Weighted clusters for the transverse-field Ising model on a bond-depleted kagome lattice, J = (1, 0.8, 0.6, −1), h = 1.2

Spins 1/2 with Pauli matrices X, Y, Z sit on an infinite kagome lattice with 1/4 of its bonds removed. Its 2D cell has twelve sites (A1 to A3, B1 to B6, C1 to C3), and B2(0,−1) is B2 shifted by (0,−1) cells. Each cell's 18 bonds form four symmetry classes:
class 1, J₁ = 1: B1–B2, B3–B4, B5–B6 (making dimers)
class 2, J₂ = 0.8: A1–A2, A1–A3, A2–A3 (making triangles)
class 3, J₃ = 0.6: B1–C1, B2–C1, B3–C2, B4–C2, B5–C3, B6–C3 (making three-site paths)
class 4, J₄ = −1: A1–B1, A1–B3, A2–B2(0,−1), A2–B6(1,−1), A3–B4(−1,0), A3–B5 (making three-site paths)
H = Σ J ZᵢZⱼ − h Σ Xᵢ counts each bond once, with h = 1.2. Bound the ground-state energy per site, e.

Bounds are rounded outwards (lower ones down, upper ones up). Unless stated otherwise, gaps and percentages come from the printed numbers.

Let z₁, z₂, z₃, z₄ be the means of ⟨ZZ⟩ over each class and x(A), x(B), x(C) those of ⟨X⟩ over each letter's sites. Then e = 0.25 z₁ + 0.2 z₂ + 0.3 z₃ − 0.5 z₄ − 0.3 x(A) − 0.6 x(B) − 0.3 x(C). A site's X term anticommutes with its half of its bonds, of norm 1.8 at an A site, 1.3 at a B site and 0.6 at a C site. Their squares add, so e ≥ −(1/4)√(1.2² + 1.8²) − (1/2)√(1.2² + 1.3²) − (1/4)√(1.2² + 0.6²) ≥ −1.7609.

Any state bounds e from above. These repeat a unit along the given cell vectors, perhaps with commuting or disjoint gates on top, so that interval arithmetic can evaluate them on the infinite lattice.
optimized unit | repeated by | e ≤
twelve unentangled spins | (1,0) (0,1) | −1.3233
twelve spins with 18 commuting gates exp(−iθSᶻSᶻ), one a bond, in local axes | (1,0) (0,1) | −1.3820
two 12-site clusters | (1,0) (1,−2) | −1.3878
one 12-site cluster joined by one 3-site gate | (1,0) (0,1) | −1.3993

For Anderson's cluster bound, spread one cell's total couplings, 3 for z₁, 2.4 for z₂, 3.6 for z₃, −6 for z₄, −3.6 for x(A), −7.2 for x(B) and −3.6 for x(C), over the matching terms in a cluster, to make an operator W. Averaged over its symmetry copies, ⟨W⟩ = 12e in the ground state, so e ≥ λ/12 for its lowest eigenvalue λ. The weights can be tuned, and other terms added with weights that cancel over equivalent places, since neither changes that average. These are five of 38 clusters tried with tuned weights, each the best trade-off of bound and simplicity in its size range, except IV, picked as a weaker contrast:
I, B1 with its three neighbours and three further sites: B1, B2, C1, A1, A3, A2, B3
II, A1 with its four neighbours and four further sites: A1, A2, A3, B1, B3, C1, C2, B2, B4
III, A1 with its four neighbours and six further sites: A1, A2, A3, B1, B3, C1, C2, B2, B4, A2(0,1), A3(1,0)
IV, a class-1 bond with its three neighbours and six further sites: B1, B2, C1, A1, A2(0,1), B3, B6(1,0), A2, A1(0,1), C2, C3(1,0)
V, A1 with its four neighbours and eight further sites: A1, A2, A3, B1, B3, C1, C2, B2, B4, B5, B6(1,−1), A2(0,1), A3(1,0)

The table has certified lower bounds on e, with the number of free weights in brackets. The gap is from a row's best bound to the best trial state's energy, relative to that energy's magnitude, 1.3993.
cluster | sites | bonds by class | equal weights | tuned weights | added pair terms | added three-site terms | gap | seconds
I | 7 | 1+3+2+2 | −1.5212 | −1.4462 (8) | −1.4418 (22) | −1.4404 (58) | 2.9% | 0.7
II | 9 | 2+3+4+2 | −1.5363 | −1.4382 (4) | −1.4357 (8) | −1.4346 (12) | 2.5% | 0.5
III | 11 | 2+3+4+4 | −1.4669 | −1.4319 (6) | −1.4195 (24) | not run | 1.4% | 2
IV | 11 | 1+2+4+4 | −1.5678 | −1.5042 (5) | −1.5019 (21) | not run | 7.3% | 2
V | 13 | 2+3+4+6 | −1.4695 | −1.4304 (8) | −1.4184 (34) | not run | 1.4% | 26
On V, tuned weights close 56% of the gap from −1.4695 and added pair terms 17%. The 9 sites of II beat the 11 of IV by 0.0673.

Number the sites of III from 1 to 11. Each row's terms share its weight evenly.
for | terms | equal weight | mean in a ground state of that W | tuned weight
z₁ | 4–8, 5–9 | 3 | −0.502 | 3
z₂ | 1–2, 1–3 | 1.6 | −0.324 | 1.8
z₂ | 2–3 | 0.8 | −0.172 | 0.6
z₃ | 4–6, 5–7 | 1.8 | −0.103 | 1.9
z₃ | 6–8, 7–9 | 1.8 | −0.093 | 1.7
z₄ | 1–4, 1–5 | −3 | 0.655 | −5.1
z₄ | 8–10, 9–11 | −3 | 0.604 | −0.9
x(A) | 1 | −0.72 | 0.496 | −3.3
x(A) | 2, 3 | −1.44 | 0.883 | −0.1
x(A) | 10, 11 | −1.44 | 0.753 | −0.2
x(B) | 4, 5 | −3.6 | 0.692 | −5.1
x(B) | 8, 9 | −3.6 | 0.718 | −2.1
x(C) | 6, 7 | −3.6 | 0.978 | −3.6
Equal weights let x(A) be 0.496 on site 1 but 0.883 on the equivalent site 2. Tuning gives these two terms the weights −3.3 and −0.050, and both means become 0.702 in a mixture of the tuned W's lowest states. With these rounded weights, interval Cholesky factorization proves W ≥ −17.1897, so e ≥ −1.4325. The table's −1.4319 comes from a separate certificate, with the weights tuned to seven decimals.

That optimum still tells apart operators that the lattice makes equivalent. Added terms equalize the sets (a), (b) and (c) in turn, each the best of up to four tried, using three of the 18 further free weights.
set | added terms | mean just before its turn | weight
(a) | Z₅Z₁₀, Z₄Z₁₁ | −0.378 | −0.16
(a) | Z₉Z₁₀, Z₈Z₁₁ | 0.399 | 0.16
(b) | Y₁Y₂, Y₁Y₃ | 0.154 | −0.13
(b) | Y₂Y₃ | 0.512 | 0.13
(c) | Y₁Y₄, Y₁Y₅ | −0.259 | 0.41
(c) | Y₈Y₁₀, Y₉Y₁₁ | −0.336 | −0.41
The 13 earlier weights are now 3, 1.8, 0.6, 1.94, 1.66, −4.42, −1.58, −2.98, −0.36, −0.26, −4.73, −2.47, −3.6. With this rounding, W ≥ −17.0442, so e ≥ −1.4204, a gain of 0.0121. With unrounded weights, the three steps bring 73%, 16% and 11% of the gain. The table's −1.4195 comes from a separate certificate, with all 24 free weights tuned to seven decimals.

The best lower bound is the table's entry for V with added pair terms, whose certificate isn't printed. So −1.4184 ≤ e ≤ −1.3993, which is 0.0760 to 0.0951 below the unentangled state's −1.3233. Diagonalizing 12 sites with periods (1,0) (0,1) gives an uncertified −1.4219, which the lower bound rules out for the infinite lattice.
uncertified mean | optimum of cluster V | best trial state | difference × coefficient in e
z₁ | −0.4053 | −0.3889 | 0.0041
z₂ | −0.2569 | −0.1941 | 0.0126
z₃ | −0.1203 | −0.1228 | −0.0008
z₄ | 0.4882 | 0.4461 | 0.0211
x(A) | 0.7334 | 0.7557 | −0.0067
x(B) | 0.7895 | 0.8081 | −0.0112
x(C) | 0.9725 | 0.9727 | −0.0001
The last column adds up to 0.0190, which differs from cluster V's gap of 0.0191 owing to rounding.

Retuning cluster III, without added terms, at other values of h gives these bounds, beside some of its uncertified means:
h | e ≥ | x(A) | x(B) | x(C)
0.45 | −0.9691 | 0.22 | 0.25 | 1.00
0.7 | −1.0909 | 0.38 | 0.41 | 0.99
0.95 | −1.2457 | 0.56 | 0.60 | 0.98
1.45 | −1.6387 | 0.79 | 0.83 | 0.98
1.7 | −1.8587 | 0.85 | 0.88 | 0.98
2.2 | −2.3208 | 0.91 | 0.94 | 0.99
Used as a trial state at another h, the original ground state has energy e + (−0.25 x(A) − 0.5 x(B) − 0.25 x(C))(h − 1.2), which can't be below that row's bound. Since e ≤ −1.3993, h = 1.7 gives 0.25 x(A) + 0.5 x(B) + 0.25 x(C) ≤ (−1.8587 + 1.3993)/(−0.5) ≤ 0.919 and h = 0.7 gives 0.25 x(A) + 0.5 x(B) + 0.25 x(C) ≥ (−1.0909 + 1.3993)/0.5 ≥ 0.616.